The equation of state of the t–J model on a chain with triangles, four-rings and four sites per cell

Spin-½ electrons move on an infinite one-dimensional lattice with sites A, B, C and D in each cell, and the operators c are projected so that no site is doubly occupied. Each cell's bonds, with the far end's cell offset in brackets, are of four types:
  α: A–C, B–C
  β: A–D, B–D
  γ: C–D
  δ: A–D(1), D–B(1)
Coordination numbers are 3 for A, B and C, and 5 for D.

  H = Σ_bonds [−t T_ij + J(S_i·S_j − (1/4) n_i n_j)],

with T_ij = Σ_σ (c†_iσ c_jσ + h.c.), n_i = n_i↑ + n_i↓ and S_i the spin at i. Here t = 1 and J = 1. Let e(n) be the ground-state energy per site at n electrons per site. What do bounds on it prove about the chemical potential, the charge gap at n = 3/4 and phase separation?

Bounds are rounded outwards (lower ones down, upper ones up), and the lines' intercepts down. Percentages come from the printed numbers.

Lower bounds come from Anderson's argument. In a symmetry-averaged state equivalent terms have equal means, so one cell of H − μ Σ n_i has the same mean as any cluster operator h with the same total coefficient for each type of term. That mean is at least the lowest level of h over all particle numbers. The equivalent sites are A ~ B. The coefficients are optimized on the sites A0 B0 C0 D0 B1, and then on A0 A1 B1 C1 D1 A2 B2 C2 D2 B3, there with T_ij and S_i·S_j allowed on further pairs, in 5 s a point. Sites are named by position, so B1 is site B of cell 1. Upper bounds are from matrix-product states of bond dimension up to 56. The gap between the two is given relative to the energy that the upper bound gains over uncorrelated sites, filled at random.

At n = 3/4, with sites numbered from 1 as listed, the coefficients on five sites, at μ = 0.43, round to
  h = −2(T_13 + T_23)/2 − 2(T_14 + T_24)/2 − T_34 − 2 T_45 + 2(S_1·S_3 + S_2·S_3)/2 + 2(S_1·S_4 + S_2·S_4)/2 + S_3·S_4 + 2 S_4·S_5 − 0.5(n_1 n_3 + n_2 n_3)/2 − 0.5(n_1 n_4 + n_2 n_4)/2 − 0.25 n_3 n_4 − 0.5 n_4 n_5 − 0.36(n_1 + n_2)/2 − 0.5 n_5 − 0.43 n_3 − 0.43 n_4.
With 0, 1, 2, … electrons the lowest levels are about 0.00, −3.46, −5.85, −6.415, −6.412, −6.09. The proved minimum gives e ≥ [−6.4152 + 0.43 × 3]/4 = −1.2813. A separate certificate, not shown, has less rounded coefficients, and its own minimum over all particle numbers gives −1.2807.

The table's other lower bounds, including all those on 10 sites, come from separate certificates that are not shown. Unless stated otherwise, what follows uses the better lower bound in each row. Each certificate holds at every density, as a line of slope μ below e(n).
n | lower bound, 5 sites | lower bound, 10 sites | upper bound | uncorrelated sites | gap | the better bound's line
1/8 | −0.4543 | −0.4456 | −0.4316 | −0.0068 | 3.3% | −0.0428 − 3.223n
1/4 | −0.8639 | −0.8044 | −0.7743 | −0.0273 | 4.0% | −0.2667 − 2.151n
3/8 | −1.1858 | −1.0286 | −0.9989 | −0.0615 | 3.2% | −0.4886 − 1.44n
1/2 | −1.2942 | −1.1640 | −1.1477 | −0.1094 | 1.6% | −0.811 − 0.706n
7/12 | −1.2982 | −1.1720 | −1.1442 | −0.1489 | 2.8% | −1.1872 + 0.026n
5/8 | −1.2999 | −1.1693 | −1.1391 | −0.1709 | 3.1% | −1.2337 + 0.103n
3/4 | −1.2807 | −1.1458 | −1.1165 | −0.2461 | 3.4% | −1.3506 + 0.273n
5/6 | −1.2274 | −1.1039 | −1.0715 | −0.3038 | 4.2% | −1.6789 + 0.69n
7/8 | −1.1934 | −1.0735 | −1.0480 | −0.3350 | 3.6% | −1.7368 + 0.758n
Exactly, e(0) = 0.

Since e is convex, its slopes on either side of n lie between those of any chords to a lower and a higher density. The best chords give:
  n = 1/8: μ ≥ (−0.4456 − 0)/0.125 ≥ −3.57 and μ ≤ (−0.7743 + 0.4456)/0.125 ≤ −2.62
  n = 1/4: μ ≥ (−0.8044 + 0.4316)/0.125 ≥ −2.99 and μ ≤ (−0.9989 + 0.8044)/0.125 ≤ −1.55
  n = 3/8: μ ≥ (−1.0286 + 0.7743)/0.125 ≥ −2.04 and μ ≤ (−1.1477 + 1.0286)/0.125 ≤ −0.95
  n = 1/2: μ ≥ (−1.1640 + 0.9989)/0.125 ≥ −1.33 and μ ≤ (−1.1165 + 1.1640)/0.25 ≤ 0.19
  n = 7/12: μ ≥ (−1.1720 + 1.1477)/(1/12) ≥ −0.30 and μ ≤ (−1.1165 + 1.1720)/(1/6) ≤ 0.34
  n = 5/8: μ ≥ (−1.1693 + 1.1477)/0.125 ≥ −0.18 and μ ≤ (−1.1165 + 1.1693)/0.125 ≤ 0.43
  n = 3/4: μ ≥ (−1.1458 + 1.1477)/0.25 ≥ 0.00 and μ ≤ (−1.0480 + 1.1458)/0.125 ≤ 0.79
  n = 5/6: μ ≥ (−1.1039 + 1.1391)/(5/24) ≥ 0.16 and μ ≤ (−1.0480 + 1.1039)/(1/24) ≤ 1.35
  n = 7/8: μ ≥ (−1.0735 + 1.1165)/0.125 ≥ 0.34
The charge gap at n = 3/4, the jump of the slope, is at most 0.79 − 0.00 = 0.79. Chords cannot show that it is positive.

If two densities coexist, e is linear between them. That rules out these pairs, and any that enclose them:
  0 and 1/4: mixed with weights 1/2 and 1/2, they have energy at least −0.4022, but e(1/8) ≤ −0.4316;
  1/8 and 3/8: mixed with weights 1/2 and 1/2, they have energy at least −0.7371, but e(1/4) ≤ −0.7743;
  1/4 and 1/2: mixed with weights 1/2 and 1/2, they have energy at least −0.9842, but e(3/8) ≤ −0.9989;
  3/8 and 7/12: mixed with weights 2/5 and 3/5, they have energy at least −1.1147, but e(1/2) ≤ −1.1477;
  7/12 and 7/8: mixed with weights 3/7 and 4/7, they have energy at least −1.1158, but e(3/4) ≤ −1.1165.

At a given μ the density minimizes e − μn. A line a + sn and a trial value Φ of e − μn then require a + (s − μ)n ≤ Φ.
  At μ = −2.4 the state with n = 1/4 reaches −0.1743, so n ≥ (−0.1743 + 0.0428)/(−3.223 + 2.4) ≥ 0.15 and n ≤ (−0.1743 + 0.4886)/(−1.44 + 2.4) ≤ 0.33.
  At μ = −1.6 the state with n = 3/8 reaches −0.3989, so n ≥ (−0.3989 + 0.2667)/(−2.151 + 1.6) ≥ 0.23 and n ≤ (−0.3989 + 0.8110)/(−0.706 + 1.6) ≤ 0.47.
  At μ = −0.8 the state with n = 1/2 reaches −0.7477, so n ≥ (−0.7477 + 0.4886)/(−1.44 + 0.8) ≥ 0.40 and n ≤ (−0.7477 + 1.1872)/(0.026 + 0.8) ≤ 0.54.
  At μ = 0 the state with n = 1/2 reaches −1.1477, so n ≥ (−1.1477 + 0.8110)/(−0.706) ≥ 0.47 and n ≤ (−1.1477 + 1.3506)/0.273 ≤ 0.75.